The transverse-field Ising model on a 10-site fragment of the simple cubic lattice, at Γ = 0.5

With Pauli matrices on 10 sites, H = C − Γ Σ Xᵢ and C = Σ J ZᵢZⱼ over 13 bonds:
J = 1 on 1–2, 1–4, 2–3, 2–5, 2–7, 3–6, 4–5, 5–6, 5–8, 7–8, 7–9, 8–10, 9–10
Bound the lowest energy E₀.

Bounds are rounded outwards (lower ones down, upper ones up), and the values g(b) are rounded down before they are summed. Errors come from the printed bounds.

C is least, −13, in 2 configurations, such as {2,4,6,8,9} down. So −13 − 10×0.5 = −18 ≤ E₀ ≤ −13. Give each site half of its bonds' energy, of size at most ½Σ|J|. Xᵢ anticommutes with that, so E₀ ≥ −6×√(0.5² + 1²) − 2×√(0.5² + 1.5²) − 2×√(0.5² + 2²) ≥ −13.994.

No off-diagonal element is positive, so E₀ ≥ min Hψ/ψ over configurations, for any ψ > 0 (Barta). Take ψ = r^(C/2) with r = 0.55. If flipping site i raises C by 2bᵢ, then Hψ/ψ = Σ g(bᵢ) with g(b) = −b/2 − 0.5×0.55ᵇ, which is at least −2.046 at b = 4, −1.584 at 3, −1.152 at 2, −0.775 at 1, −0.5 at 0, −0.41 at −1, −0.653 at −2, −1.506 at −3, −3.465 at −4. The worst configuration at each value of C:
C | configurations | down spins of the worst | Hψ/ψ
−13 | 2 | {2,4,6,8,9} | 2g(4) + 2g(3) + 6g(2) ≥ −14.172
−9 | 20 | {1,3,5,7} | 2g(4) + g(3) + 4g(2) + g(1) + g(0) + g(−2) ≥ −12.212
−7 | 12 | {2,4,6,9} | g(4) + 6g(2) + g(1) + g(0) + g(−3) ≥ −11.739
−5 | 108 | {4,6,8,9} | g(3) + 5g(2) + g(1) + 2g(0) + g(−4) ≥ −12.584
−3 | 130 | {1,3,5} | g(4) + 5g(2) + g(−1) + 2g(−2) + g(−3) ≥ −11.028
−1 | 240 | {4,8,9} | g(3) + 3g(2) + g(1) + 2g(0) + 2g(−2) + g(−4) ≥ −11.586
1 | 240 | {1,3,9} | 3g(2) + 4g(0) + g(−1) + g(−3) + g(−4) ≥ −10.837
3 | 130 | {8,9} | g(3) + 2g(2) + g(1) + 5g(−2) + g(−4) ≥ −11.393
5 | 108 | {1,3} | 2g(2) + 3g(0) + 2g(−2) + 2g(−3) + g(−4) ≥ −11.587
7 | 12 | {7} | g(3) + g(0) + g(−1) + 6g(−2) + g(−4) ≥ −9.877
9 | 20 | {9} | g(2) + g(0) + g(−1) + 4g(−2) + g(−3) + 2g(−4) ≥ −13.11
13 | 2 | {} | 6g(−2) + 2g(−3) + 2g(−4) ≥ −13.86
So Barta's bound is E₀ ≥ −14.172.

The eigenvector certifies −13.52343 ≤ E₀ ≤ −13.52342. It has mean X ≈ 0.21, and weight ≈ 0.89 on the 2 minima of C. Optimized Barta and Rayleigh bounds, with sizes counted after symmetry, and errors from that upper end relative to the 0.52342 that it gains below −13:
  log ψ ∝ C (1 parameter): −14.156 (121%) and −13.319 (39%)
  a weight per bond (7 parameters): −13.929 (77%) and −13.398 (24%)
  + ZᵢZⱼ at distance 2 (13 parameters, 0.2 s): −13.578 (10%) and −13.484 (7.5%)
  + all ZᵢZⱼ (18 parameters): −13.549 (4.9%) and −13.506 (3.3%)
  + any function of each bᵢ (21 parameters, 0.1 s): −13.536 (2.4%) and −13.5190 (0.84%)
Minimizing ⟨H⟩ subject only to ⟨O†O⟩ ≥ 0 needs no enumeration. It gives −13.615 (17%; 58 moments) with O spanned by 1 and single Paulis, −13.615 (17%; 110 moments) with bond ZZ too and −13.5252 (0.34%; 579 moments, 0.5 s) with all bond strings.

The two simple lower bounds at other fields, each retuned:
Γ | anticommutation ≥ | r | Barta ≥ | E₀ ≤
0.25 | −13.26 | 0.444 | −13.36 | −13.13
1 | −16.57 | 0.672 | −16.73 | −15.12
3 | −32.90 | 0.8518 | −32.93 | −31.15
10 | −100.92 | 0.9514 | −100.93 | −100.32